Choosing N-representability conditions beyond P, Q and G: one C=O bond and one C–N σ bond of oxamide with its O6–C4–N5–H9 dihedral at 60°

Oxamide (C₂H₄N₂O₂, SMILES NC(=O)C(N)=O, with its heavy atoms numbered from the left), turned about its C4–N5 bond so that the dihedral O6–C4–N5–H9 is 60° (from 0°). Bond lengths in Å: C4–N5 1.34; C4–O6 1.21. We keep 6 electrons in 6 localized RHF/6-31G orbitals, and freeze the other 40. Filled in the mean field: 1 = σ(C4–O6), 2 = σ(C4–N5), 3 = π(C4–O6). Empty: 4 = π*(C4–O6), 5 = σ*(C4–N5), 6 = σ*(C4–O6).

H = Σ h_pq E_pq + ½ Σ (pq|rs)(E_pq E_rs − δ_qr E_ps), where E_pq = a_p†a_q + b_p†b_q, and a and b annihilate up and down electrons. Our bounds are for this finite model, defined by these rounded integrals, with h_pq = h_qp, (pq|rs) = (qp|rs) = (rs|pq) and all others zero. Repulsion integrals under 10 were replaced by their mean field. All energies are in millihartree.
h11 = −4171, h22 = −3333, h33 = −3011, h44 = −2671, h55 = −2157, h66 = −2518, h12 = −92, h15 = −31, h16 = 100, h23 = −6, h25 = −274, h26 = −72, h34 = 39, h45 = −3, h46 = −3, h56 = −93
(11|11) = 899, (11|22) = 410, (11|33) = 626, (11|44) = 570, (11|55) = 455, (11|66) = 764, (22|22) = 795, (22|33) = 352, (22|44) = 462, (22|55) = 713, (22|66) = 442, (33|33) = 576, (33|44) = 513, (33|55) = 379, (33|66) = 573, (44|44) = 549, (44|55) = 485, (44|66) = 562, (55|55) = 696, (55|66) = 482, (66|66) = 709
(13|13) = 73, (14|14) = 27, (15|15) = 16, (16|16) = 177, (24|24) = 23, (25|25) = 167, (26|26) = 18, (34|34) = 154, (35|35) = 11, (36|36) = 31, (45|45) = 31, (46|46) = 43, (56|56) = 30
(11|15) = −17, (11|16) = −91, (11|25) = 96, (11|26) = 31, (11|34) = −65, (22|15) = 24, (22|16) = 79, (22|25) = −40, (22|26) = −18, (22|34) = 99, (22|56) = 14, (33|16) = −79, (33|25) = 66, (33|26) = 19, (33|34) = −95, (44|25) = 81, (44|34) = 13, (55|15) = 15, (55|16) = 81, (55|25) = −17, (55|26) = −14, (55|34) = 93, (66|15) = −12, (66|16) = −53, (66|25) = 98, (66|26) = 20, (66|34) = −35
(12|15) = 10, (12|16) = 11, (12|26) = 10, (12|56) = 13, (13|24) = 14, (13|45) = 13, (13|46) = 48, (14|36) = 28, (14|45) = 10, (15|26) = 10, (15|56) = 18, (16|25) = 30, (16|34) = 126, (23|24) = 13, (23|45) = 15, (24|35) = 13, (24|45) = 22, (24|46) = 13, (25|34) = 28, (25|56) = −12, (26|34) = −11, (26|56) = 18, (35|45) = 16, (45|46) = 13

How cheaply can we bound the energy E of the lowest singlet to within 0.4? The variational 2-RDM (two-electron reduced density matrix) lower bound, or bootstrap, is a semidefinite program. Its unknowns are the one- and two-body moments (expectation values), and it minimizes ⟨H⟩ under conditions that the true state meets. The moments that it finds, the minimizer, need not be those of any state. They can be taken real, and averaged over spin rotations. We start with the sum rules ⟨N⟩ = 6, ⟨E_pq N⟩ = 6⟨E_pq⟩ and ⟨S²⟩ = 0, and with ⟨O†O⟩ ≥ 0 for every O that removes two electrons (the P condition), adds two (Q) or moves one (G). At each step we try further conditions, going on to larger ones, up to a limit, if none gains much. We shortlist them by their results, and from that list keep the cheapest that meets the target, or else the cheapest that gains at least half as much as the best.

For orbital 1, say, α1 = a1†a1, β1 = b1†b1, α1′ = 1 − α1, n1 = E11, m1 = 2 − n1, S1 is its spin, and z1, s1 and d1 project on zero, single and double occupation. A configuration lists the number of electrons in each orbital. The upper bound comes from a trial state, here the lowest singlet eigenvector, at −13422.336. Its main configurations, with their weights rounded down, are 222000 95.6%, 220200 2.3%, 121101 0.78%, 202020 0.42%, 221100 0.27%, 022002 0.25%. Numbers are computed in floating point unless they are called proved. Proved bounds are rounded outwards. Unproved energies and gains can be off by 1 in their last digit, as we round them so that they add up. Working uses the printed numbers, an expectation value given without working uses the unrounded moments, and a 0 may be a small number rounded.

Step 1. P, Q and G give −13426.425, which leaves a gap of 4.089. We show a few of the moments, rounded, in units of 10⁻⁴. We mostly pick ones that differ a lot from the trial state's, or that a test below depends on.
moment | meaning | trial state | minimizer
d5 | σ*(C4–N5) doubly occupied | 45 | 56
m1n6 | holes in σ(C4–O6) times electrons in σ*(C4–O6) | 194 | 228
m2m3 | holes in σ(C4–N5) times holes in π(C4–O6) | 15 | 78
m2n4 | holes in σ(C4–N5) times electrons in π*(C4–O6) | 19 | 82
m3n6 | holes in π(C4–O6) times electrons in σ*(C4–O6) | 101 | 134
S3·S5 | spin correlation of π(C4–O6) and σ*(C4–N5) | 0 | −3
E61² | a pair from σ(C4–O6) to σ*(C4–O6) | −1038 | −1139
Against the trial state, the minimizer changes the terms of H that move no electrons by +5.76. Among the others, it saves most on moving a pair from σ(C4–O6) to σ*(C4–O6) (−1.79), then a pair from π(C4–O6) to π*(C4–O6) (−1.71), then a pair from σ(C4–N5) to σ*(C4–N5) (−1.67).
With K = n4 + n5 + n6 electrons excited, ⟨K(K − 1)⟩/⟨K⟩ would be 1 for double excitations alone. It is 1.01 in the trial state and 1.27 in the minimizer, whose excitations come in larger bunches.

Erdahl's T1 condition is ⟨O†O + OO†⟩ ≥ 0 for any sum O of products of three annihilators. The three-body terms cancel. T2 is like T1, but for products of a creator followed by two annihilators. The negative eigenvalues of the whole T1 matrix, over spin orbitals, add up to −569 in those units, with most weight on products of the orbitals 245 (17%), 136 (13%), 134 (6%) and 256 (6%). Those of T2 add up to −2667, led by 3†25 (5%), 4†16 (4%), 4†34 (3%) and 2†24 (3%).

To find the numbered tests, we scan thousands of simple inequalities at the minimizer, and pick a few that it breaks, favouring short ones with a large estimated gain. For contrast, we sometimes add one that it meets.

(1) The spin of σ*(C4–N5) can't pair fully with π(C4–O6) and π*(C4–O6) at once. They have spin j ≤ 1, and its product with a spin ½ is at least −(j + 1)/2. So S5·(S3 + S4) ≥ −s5.
⟨s5 + S3·S5 + S4·S5⟩ = 3 + (−3) + (−6) = −6, which is impossible. The trial state gives 4.5.

(2) X = α1′ + α3′ − α6 takes integer values, so X(X − 1) ≥ 0.
⟨½X(X − 1)⟩ = ⟨α6 + α1′α3′ − α1′α6 − α3′α6⟩ = 79 + 14 − 74 − 26 = −7, which is impossible. The trial state gives 1.1.

T2′ extends T2 by letting each of its two squares add its own single annihilators, on any of the same orbitals, to O. Braces limit O to some orbitals. Three sets in braces give the orbitals for each of O's three factors. Doublet or quartet limits O to that spin. We can ask that a few orbitals have a positive reduced density matrix, with only the electron numbers and spins that the other orbitals can complete. Its higher moments are new unknowns, shared with any other condition on those orbitals. The stability condition is ⟨[O†, [H, O]]⟩ ≥ 0 for every combination O of the E_pq, which keeps N and S and so can't lower the energy.
A condition's cost is its number of Lagrange multipliers: one for an equation or inequality, and r(r + 1)/2 for each spin block with r rows, which makes 2034 for P, Q and G. Its least eigenvalue is that of its matrix at the current minimizer, in the moments' units, with a row for each distinct product of operators. Its gain is the rise in the bound when we add it and solve again. A density matrix has a row for each allowed state. Higher moments are chosen to make the least eigenvalue as large as possible, even where kept conditions share them.
To search for good orbitals for a type of condition, we estimate the gains of many choices, solve with up to three of the most promising, and list the best. Other candidates may just take the orbitals of a numbered test. In all we solve with 14 conditions, and list 8.
condition | cost | least eigenvalue | gain
(1) for every choice of orbitals | 60 | – | 0.138
T2′ on {2,3} | 81 | −3.2 | 0.038
density matrix of {3,4,5} | 105 | −0.71 | 0.184
density matrix of {1,3,6} | 105 | −0.72 | 0.354
T1 on {2,3}{4,5}{2,3,4,5} | 146 | −16 | 0.927
quartet T2 on {2,4,5,6}†{2,4,5}{3,4,5} | 300 | −13 | 1.255
T2 on {2,3,5} | 423 | −13 | 0.355
stability condition | 666 | – | 0.000
Nothing comes from the stability condition, since P, Q and G are the same in any orbitals, so that no rotation of the minimizer can lower its energy. We keep T1 on {2,3}{4,5}{2,3,4,5}, and the gap falls to 3.162.

Step 2. The unit is now 10⁻⁵.
moment | meaning | trial state | minimizer
d5 | σ*(C4–N5) doubly occupied | 448 | 495
m1m2 | holes in σ(C4–O6) times holes in σ(C4–N5) | 40 | 473
m1n6 | holes in σ(C4–O6) times electrons in σ*(C4–O6) | 1940 | 2287
m2n6 | holes in σ(C4–N5) times electrons in σ*(C4–O6) | 75 | 625
E61E43 | electrons from σ(C4–O6) to σ*(C4–O6) and from π(C4–O6) to π*(C4–O6) | −16201 | −16864
⟨K(K − 1)⟩/⟨K⟩ is 1.26, against 1.01 in the trial state.

The negative eigenvalues of T1 add up to −4586, led by 146 (10%), 235 (10%), 134 (9%) and 256 (9%). Those of T2 add up to −21827, led by 4†34 (3%), 3†34 (3%), 4†25 (3%) and 6†46 (3%).

(3) This tests the amplitude for moving an electron from σ(C4–N5) to σ*(C4–O6) with the T1 operators u = a1a4a6, v = a1a3a6 and w = a1a2a4, writing (u,v) for ⟨u†v + vu†⟩.
(u,u) = ⟨α1α4α6 + α1′α4′α6′⟩ = ⟨α1′ − α1′α4 − α1′α6 + α4α6⟩ = 0
(v,v) = ⟨α1α3α6 + α1′α3′α6′⟩ = ⟨α6 + α1′α3′ − α1′α6 − α3′α6⟩ = 0
(w,w) = ⟨α1α2α4 + α1′α2′α4′⟩ = ⟨α4 + α1′α2′ − α1′α4 − α2′α4⟩ = 2988
(u,v) = ⟨−a4†a3α1′ + a4†a3α6⟩ = 0
(u,w) = ⟨a6†a2α1′ − a6†a2α4⟩ = −245
(v,w) = ⟨a3†a6†a4a2⟩ = 212
For O = 10u − 9v + w, (O,O) = 100(0) + 81(0) + 2988 − 180(0) + 20(−245) − 18(212) = −5728, which is impossible. The trial state gives 1324. Mixing in 5728/7052 ≈ 81% of the trial state would repair it, so alone it can close at most that much of the gap.

(4) W = 2 S4·S5 − S5·S6 vanishes unless σ*(C4–N5) has an unpaired electron. If only orbital 4 has one too, W ≥ −3/2, and if only 6 has, W ≥ −¼. If both have, W is ¼ in the quartet and −¼ ± ½√7 in the doublets. So, rounding down, W ≥ −(13/8) s5.
⟨(13/8) s5 + 2 S4·S5 − S5·S6⟩ = (13/8)(57) + 2(−81) − 53 ≈ −122, which is impossible. The trial state gives 64. So alone it can close at most 122/186 ≈ 66% of the gap.

(5) X = α4 + α5 − β5 takes integer values, so X(X − 1) ≥ 0.
⟨½X(X − 1)⟩ = ⟨β5 + α4α5 − α4β5 − α5β5⟩ = 524 + 80 − 134 − 495 = −25, which is impossible. The trial state gives 12.9. So alone it can close at most 25/37.9 ≈ 66% of the gap.

(6) Let T = S2 + S4 + S5, the spin of σ(C4–N5), π*(C4–O6) and σ*(C4–N5), and X = s4 − s2 − s5. If just 4 is singly occupied, X = 1 and a spin is left over, so T² ≥ ¾. Otherwise X ≤ 0. So T² ≥ ¾X.
⟨T² − ¾X⟩ = ⟨(3/2) s2 + (3/2) s5 + 2 S2·S4 + 2 S2·S5 + 2 S4·S5⟩ = (3/2)(83) + (3/2)(57) + 2(−1) + 2(−1) + 2(−81) = 44, so it holds. The trial state gives 190.

We solve with 19 conditions, and list 12.
condition | cost | least eigenvalue | gain
(4) alone | 1 | – | 0.071
(3) alone | 1 | – | 0.197
(5) alone | 1 | – | 0.084
density matrix of {4,5} | 15 | −6.4 | 0.084
T1 on {1}{2,6}{3,4} | 46 | −84 | 0.376
T2′ on {4,5} | 81 | −25 | 0.084
density matrix of {4,5,6} | 105 | −5.8 | 0.118
quartet T2 on {2,4,5,6}†{2,4,5}{3,4,5} | 300 | −77 | 0.611
T2 on {1,4,6} | 423 | −73 | 0.173
quartet T2 on {1,3,4,5,6}†{1,4,6}{3,4,6} | 465 | −180 | 0.782
T1 on {1,3}{1,4,6}{2,3,4,6} | 480 | −202 | 0.935
stability condition | 666 | – | 0.000
We keep quartet T2 on {2,4,5,6}†{2,4,5}{3,4,5}, and the gap falls to 2.551.

Step 3. The unit is now 10⁻⁴.
moment | meaning | trial state | minimizer
d6 | σ*(C4–O6) doubly occupied | 30 | 41
m1m2 | holes in σ(C4–O6) times holes in σ(C4–N5) | 4 | 51
m2n6 | holes in σ(C4–N5) times electrons in σ*(C4–O6) | 8 | 57
m3n4 | holes in π(C4–O6) times electrons in π*(C4–O6) | 1072 | 1162
E61E43 | electrons from σ(C4–O6) to σ*(C4–O6) and from π(C4–O6) to π*(C4–O6) | −1620 | −1684
⟨K(K − 1)⟩/⟨K⟩ is 1.20, against 1.01 in the trial state.

The negative eigenvalues of T1 add up to −375, led by 136 (10%), 134 (10%), 256 (8%) and 245 (8%). Those of T2 add up to −1754, led by 4†34 (4%), 3†34 (4%), 6†34 (3%) and 6†36 (3%).

(7) An orbital that is empty or doubly occupied acts as a spin ½ (Anderson's pseudospin), which adding a pair flips. W = ¼[(n1 − 1)(n2 − 1) + (E12² + E21²)] is a product of the pseudospins of σ(C4–O6) and σ(C4–N5). It is ¼ or −¾ if neither is singly occupied, and otherwise 0. So W ≤ ¼(1 − s1).
⟨¼(1 − s1) − W⟩ = ⟨¼ m2 + ½ z1 − ¼ m1m2 − ½ E21²⟩ = ¼(111) + ½(35) − ¼(51) − ½(26) = 19.5, so it holds. The trial state gives 33.

(8) W = 3 S1·S6 − 5 S3·S6 vanishes unless σ*(C4–O6) has an unpaired electron. If only orbital 1 has one too, W ≥ −9/4, and if only 3 has, W ≥ −5/4. If both have, W is −½ in the quartet and −3 or 4 in the doublets. So W ≥ −3 s6.
⟨3 s6 + 3 S1·S6 − 5 S3·S6⟩ = 3(75) + 3(−52) − 5(21) = −36, which is impossible. The trial state gives 14.5. So alone it can close at most 36/50.5 ≈ 71% of the gap.

(9) This tests the amplitude for moving two electrons from σ(C4–O6) and π*(C4–O6) to π(C4–O6) and σ*(C4–O6) with the T1 operators u = a1a3b4, v = a3b4a6, w = a1a4b4 and x = b1a3a4.
(u,u) = ⟨α1α3β4 + α1′α3′β4′⟩ = ⟨β4 + α1′α3′ − α1′β4 − α3′β4⟩ = 318 + 18 − 36 − 269 = 31
(v,v) = ⟨α3β4α6 + α3′β4′α6′⟩ = ⟨α3′ − α3′β4 − α3′α6 + β4α6⟩ = 317 − 269 − 23 + 39 = 64
(w,w) = ⟨α1α4β4 + α1′α4′β4′⟩ = ⟨α1′ − α1′α4 − α1′β4 + α4β4⟩ = 77 − 21 − 36 + 267 = 287
(x,x) = ⟨β1α3α4 + β1′α3′α4′⟩ = ⟨α4 + β1′α3′ − β1′α4 − α3′α4⟩ = 318 + 37 − 36 − 312 = 7
(u,v) = ⟨−a6†a1α3′ + a6†a1β4⟩ = −(−26) + (−29) = −3
(u,w) = ⟨−a4†a3α1′ + a4†a3β4⟩ = −(−5) + (−81) = −76
(u,x) = ⟨−a1†b4†b1a4⟩ = 16
(v,w) = ⟨−a3†a6†a4a1⟩ = 110
(v,x) = ⟨−a6†b4†b1a4⟩ = 2
(w,x) = ⟨a1†b4†b1a3⟩ = −4
For O = 4u − 3v + 2w − 2x, (O,O) = 16(31) + 9(64) + 4(287) + 4(7) − 24(−3) + 16(−76) − 16(16) − 12(110) + 12(2) − 8(−4) = −416, which is impossible. The trial state gives 166.

We solve with 14 conditions, and list 9.
condition | cost | least eigenvalue | gain
(8) alone | 1 | – | 0.029
density matrix of {1,2} | 15 | 0.43 | 0.000
T1 on {4}{1,6}{3,4} | 24 | −16 | 0.123
T2′ on {1,4} | 81 | −3.1 | 0.002
T1 on {1,3,4,6} | 220 | −19 | 0.380
T2 on {1,4,6} | 423 | −7.8 | 0.121
T1 on {1,6}{1,2,3,4}{1,2,3,4} | 451 | −19 | 0.668
quartet T2 on {1,3,4,5,6}†{1,4,6}{3,4,6} | 465 | −19 | 0.441
stability condition | 666 | – | 0.000
We keep T1 on {1,3,4,6}, and the gap falls to 2.171.

Step 4. The unit is now 10⁻⁵.
moment | meaning | trial state | minimizer
m1m2 | holes in σ(C4–O6) times holes in σ(C4–N5) | 40 | 607
m2n5 | holes in σ(C4–N5) times electrons in σ*(C4–N5) | 1874 | 1989
m2n6 | holes in σ(C4–N5) times electrons in σ*(C4–O6) | 75 | 629
E21² | a pair from σ(C4–O6) to σ(C4–N5) | 120 | 287
E43² | a pair from π(C4–O6) to π*(C4–O6) | −30233 | −31024
Against the trial state, the minimizer changes the terms of H that move no electrons by +3.69. Among the others, it saves most on moving a pair from π(C4–O6) to π*(C4–O6) (−1.22), then two electrons from σ(C4–O6) and π(C4–O6) to π*(C4–O6) and σ*(C4–O6) (−1.09), then a pair from σ(C4–O6) to σ*(C4–O6) (−1.01).
⟨K(K − 1)⟩/⟨K⟩ is 1.19, against 1.01 in the trial state.

The negative eigenvalues of T1 add up to −2529, led by 245 (10%), 136 (10%), 146 (9%) and 235 (8%). Those of T2 add up to −11411, led by 1†25 (4%), 6†25 (3%), 4†16 (3%) and 4†34 (3%).

(10) This tests the amplitude for moving a pair from σ(C4–O6) to σ(C4–N5) with the T1 operators u = a2b2a5, v = a1b1a5 and w = a3b3a5.
(u,u) = ⟨α2β2α5 + α2′β2′α5′⟩ = ⟨α5 + α2′β2′ − α2′α5 − β2′α5⟩ = 518 + 499 − 500 − 495 = 22
(v,v) = ⟨α1β1α5 + α1′β1′α5′⟩ = ⟨α5 + α1′β1′ − α1′α5 − β1′α5⟩ = 518 + 320 − 131 − 151 = 556
(w,w) = ⟨α3β3α5 + α3′β3′α5′⟩ = ⟨α5 + α3′β3′ − α3′α5 − β3′α5⟩ = 518 + 2545 − 77 − 79 = 2907
(u,v) = ⟨a2†b2†b1a1⟩ = 144
(u,w) = ⟨a3†b3†b2a2⟩ = 234
(v,w) = ⟨a3†b3†b1a1⟩ = 201
For O = 11u − 2v − w, (O,O) = 121(22) + 4(556) + 2907 − 44(144) − 22(234) + 4(201) = −2887, which is impossible. The trial state gives 2120.

Occupation probabilities are only the diagonal of a density matrix: each pattern of up and down electrons on the orbitals gets a nonnegative probability.
We solve with 23 conditions, and list 10.
condition | cost | least eigenvalue | gain
occupation probabilities of {1,2,6} | 36 | 0.90 | 0.000
T1 on {5}{1,2,3}{1,2,3} | 51 | −27 | 0.112
T2′ on {1,2} | 81 | 4.6 | 0.000
T1 on {1,2}{2,5}{1,5,6} | 130 | −79 | 0.289
T2 on {1,4,6} | 423 | −18 | 0.027
T1 on {1,6}{1,2,3,4}{1,2,3,4} | 451 | −60 | 0.368
quartet T2 on {4,5,6}†{1,3,4,6}{2,3,4,6} | 465 | −51 | 0.286
T1 on {1,2,3,4,6} | 875 | −67 | 0.595
T1 on {5,6}{2,3,5}{1,2,3,4,6} | 925 | −89 | 0.597
T2′ on {2,4,5}†{5,6}{1,2,5,6} | 1201 | −90 | 0.284
We keep T1 on {1,6}{1,2,3,4}{1,2,3,4}, and the gap falls to 1.803.

Step 5.
moment | meaning | trial state | minimizer
m1m2 | holes in σ(C4–O6) times holes in σ(C4–N5) | 40 | 423
m1n5 | holes in σ(C4–O6) times electrons in σ*(C4–N5) | 47 | 406
m1n6 | holes in σ(C4–O6) times electrons in σ*(C4–O6) | 1940 | 2086
E61E43 | electrons from σ(C4–O6) to σ*(C4–O6) and from π(C4–O6) to π*(C4–O6) | −16201 | −16767
E62E15 | electrons from σ(C4–N5) to σ*(C4–O6) and from σ*(C4–N5) to σ(C4–O6) | −6 | −132

The negative eigenvalues of T1 add up to −2059, led by 125 (9%), 245 (9%), 256 (8%) and 134 (7%). Those of T2 add up to −8946, led by 1†25 (5%), 6†25 (4%), 4†34 (3%) and 2†25 (3%).

(11) This tests the amplitude for moving two electrons from σ(C4–N5) and σ*(C4–N5) to σ(C4–O6) and σ*(C4–O6) with the T1 operators u = a1a6b6, v = a2b5a6, w = b2a5a6 and x = a3a4b6.
(u,u) = ⟨α1α6β6 + α1′α6′β6′⟩ = ⟨α1′ − α1′α6 − α1′β6 + α6β6⟩ = 746 − 699 − 344 + 327 = 30
(v,v) = ⟨α2β5α6 + α2′β5′α6′⟩ = ⟨α2′ − α2′β5 − α2′α6 + β5α6⟩ = 551 − 490 − 118 + 85 = 28
(w,w) = ⟨β2α5α6 + β2′α5′α6′⟩ = ⟨β2′ − β2′α5 − β2′α6 + α5α6⟩ = 551 − 490 − 93 + 77 = 45
(x,x) = ⟨α3α4β6 + α3′α4′β6′⟩ = ⟨α3′ − α3′α4 − α3′β6 + α4β6⟩ = 3103 − 3025 − 336 + 361 = 103
(u,v) = ⟨−a1†b6†b5a2⟩ = 62
(u,w) = ⟨a1†b6†b2a5⟩ = −64
(u,x) = ⟨a1†a6†a4a3⟩ = −49
(v,w) = ⟨−a2†b5†b2a5⟩ = −5
(v,x) = 0
(w,x) = 0
For O = 2u − v + w + x, (O,O) = 4(30) + 28 + 45 + 103 − 4(62) + 4(−64) + 4(−49) − 2(−5) − 2(0) + 2(0) = −394, which is impossible. The trial state gives 104. So alone it can close at most 394/498 ≈ 79% of the gap.

Three-positivity is ⟨O†O⟩ ≥ 0 for every O with terms of degree one and three, with the three-body moments as new unknowns.
We solve with 20 conditions, and list 11.
condition | cost | least eigenvalue | gain
(11) alone | 1 | – | 0.041
(11) with any coefficients | 10 | −62 | 0.044
T2 on {1,2,5} | 423 | −21 | 0.011
T2′ on {1,2,5} | 606 | −29 | 0.031
quartet T2 on {1,2,3,4}†{1,4,5,6}{2,4,5,6} | 820 | −68 | 0.340
density matrix of {1,2,5,6} | 860 | −4.0 | 0.705
T1 on {5,6}{2,3,5}{1,2,3,4,6} | 925 | −77 | 0.454
T1 on {5,6}{1,2,3}{1,2,3,4,5,6} | 1023 | −101 | 0.548
three-positivity on {1,2,5} | 1094 | −52 | 0.081
T2 on {1,2,5,6}†{1,5,6}{1,2,5,6} | 2130 | −129 | 0.357
all of T1 | 2695 | −112 | 1.071
We keep the density matrix of {1,2,5,6}, and the gap falls to 1.098.

Step 6. The unit is now 10⁻⁴.
moment | meaning | trial state | minimizer
m2m3 | holes in σ(C4–N5) times holes in π(C4–O6) | 15 | 42
m2n4 | holes in σ(C4–N5) times electrons in π*(C4–O6) | 19 | 45
m3n4 | holes in π(C4–O6) times electrons in π*(C4–O6) | 1072 | 1113
E32² | a pair from σ(C4–N5) to π(C4–O6) | 36 | 45
E43² | a pair from π(C4–O6) to π*(C4–O6) | −3023 | −3087

The negative eigenvalues of T1 add up to −72, led by 245 (12%), 134 (8%), 346 (8%) and 235 (7%). Those of T2 add up to −386, led by 4†34 (8%), 3†34 (6%), 3†25 (4%) and 4†36 (4%).

(12) This tests the amplitude for moving two electrons from π(C4–O6) and π*(C4–O6) to σ(C4–O6) and σ*(C4–O6) with the T1 operators u = a3b3a4, v = b1a3a6 and w = a2b2a4.
(u,u) = ⟨α3β3α4 + α3′β3′α4′⟩ = ⟨α4 + α3′β3′ − α3′α4 − β3′α4⟩ = 308 + 252 − 302 − 255 = 3
(v,v) = ⟨β1α3α6 + β1′α3′α6′⟩ = ⟨α6 + β1′α3′ − β1′α6 − α3′α6⟩ = 77 + 33 − 34 − 20 = 56
(w,w) = ⟨α2β2α4 + α2′β2′α4′⟩ = ⟨α4 + α2′β2′ − α2′α4 − β2′α4⟩ = 308 + 47 − 11 − 12 = 332
(u,v) = ⟨−a6†b1†b3a4⟩ = 12
(u,w) = ⟨a3†b3†b2a2⟩ = 23
(v,w) = 0
For O = 15u − 3v − w, (O,O) = 225(3) + 9(56) + 332 − 90(12) − 30(23) + 6(0) = −259, which is impossible. The trial state gives 128. So alone it can close at most 259/387 ≈ 67% of the gap.

We solve with 11 conditions, and list 6.
condition | cost | least eigenvalue | gain
(12) alone | 1 | – | 0.031
(12) with any coefficients | 6 | −1.1 | 0.031
occupation probabilities of {1,3,4} | 36 | 0.12 | 0.000
three-positivity on {1,3,4} | 1094 | −0.22 | 0.004
quartet T2 on {1,2,3,4,6}†{1,3,5,6}{2,3,4,5,6} | 2485 | −3.7 | 0.350
all of T1 | 2695 | −5.6 | 0.480
We keep quartet T2 on {1,2,3,4,6}†{1,3,5,6}{2,3,4,5,6}, and the gap falls to 0.748.

Step 7.
moment | meaning | trial state | minimizer
m2m3 | holes in σ(C4–N5) times holes in π(C4–O6) | 15 | 30
m2n4 | holes in σ(C4–N5) times electrons in π*(C4–O6) | 19 | 34
n4n5 | electrons in π*(C4–O6) times electrons in σ*(C4–N5) | 13 | 26
E43² | a pair from π(C4–O6) to π*(C4–O6) | −3023 | −3064
E61E43 | electrons from σ(C4–O6) to σ*(C4–O6) and from π(C4–O6) to π*(C4–O6) | −1620 | −1654
Against the trial state, the minimizer changes the terms of H that move no electrons by +1.73. Among the others, it saves most on moving two electrons from σ(C4–O6) and π(C4–O6) to π*(C4–O6) and σ*(C4–O6) (−0.69), then a pair from π(C4–O6) to π*(C4–O6) (−0.62), then a pair from σ(C4–O6) to σ*(C4–O6) (−0.51).

The negative eigenvalues of T1 add up to −24, led by 245 (17%), 235 (13%), 234 (7%) and 345 (6%). Those of T2 add up to −161, led by 4†34 (11%), 3†34 (7%), 5†25 (5%) and 4†36 (4%).

We solve with 17 conditions, and list 10.
condition | cost | least eigenvalue | gain
occupation probabilities of {1,2,3} | 36 | 0.05 | 0.000
stability condition | 666 | – | 0.000
density matrix of {2,3,4,5} | 860 | −0.09 | 0.135
three-positivity on {1,2,3} | 1094 | 0.37 | 0.000
quartet T2 on {1,2,5,6}†{1,3,4,5,6}{2,3,4,5,6} | 1830 | −0.63 | 0.100
all of T1 | 2695 | −2.2 | 0.198
quartet T2 on {2,3,4,5,6}†{1,3,4,5,6}{2,3,4,5,6} | 2850 | −1.5 | 0.112
three-positivity on {2,3,4,5} | 5732 | −2.9 | 0.088
T2 on {1,2,3,5,6}†{2,3,4,6}{1,3,4,5,6} | 14575 | −3.1 | 0.283
T2′ on {1,2,3,5,6}†{2,3,4,6}{1,3,4,5,6} | 16513 | −8.4 | 0.462
We keep T2′ on {1,2,3,5,6}†{2,3,4,6}{1,3,4,5,6}, and the gap falls to 0.286.

These seven additions cost 20975, and meet the target. Leaving out each addition in turn would lose 0.000, 0.000, 0.000, 0.000, 0.111, 0.022 and 0.462. So quartet T2 on {1,2,3,4,6}†{1,3,5,6}{2,3,4,5,6}, the costliest that the target can spare, could now be dropped, which would save 2485 and leave a gap of 0.308. For comparison, P, Q and G would leave 0.732 with all of T1 at a cost of 2695, or 0.074 with all of T2′ at a cost of 30201.

For the conditions that we kept, the Lagrange multipliers write H as a constant plus terms with nonnegative expectation values (a sum-of-squares certificate, too long to print). Rounding them and the trial state, checking in exact arithmetic and rounding the result outwards proves −13422.623 ≤ E ≤ −13422.336.
Evaluating the certificate in the trial state shows where the remaining gap is, rounded so as to add up: 0.007 in P, 0.009 in Q, 0.123 in G, 0.019 in the density matrix of {1,2,5,6}, 0.020 in quartet T2 on {1,2,3,4,6}†{1,3,5,6}{2,3,4,5,6} and 0.108 in T2′ on {1,2,3,5,6}†{2,3,4,6}{1,3,4,5,6}. The other conditions have under 0.001 each.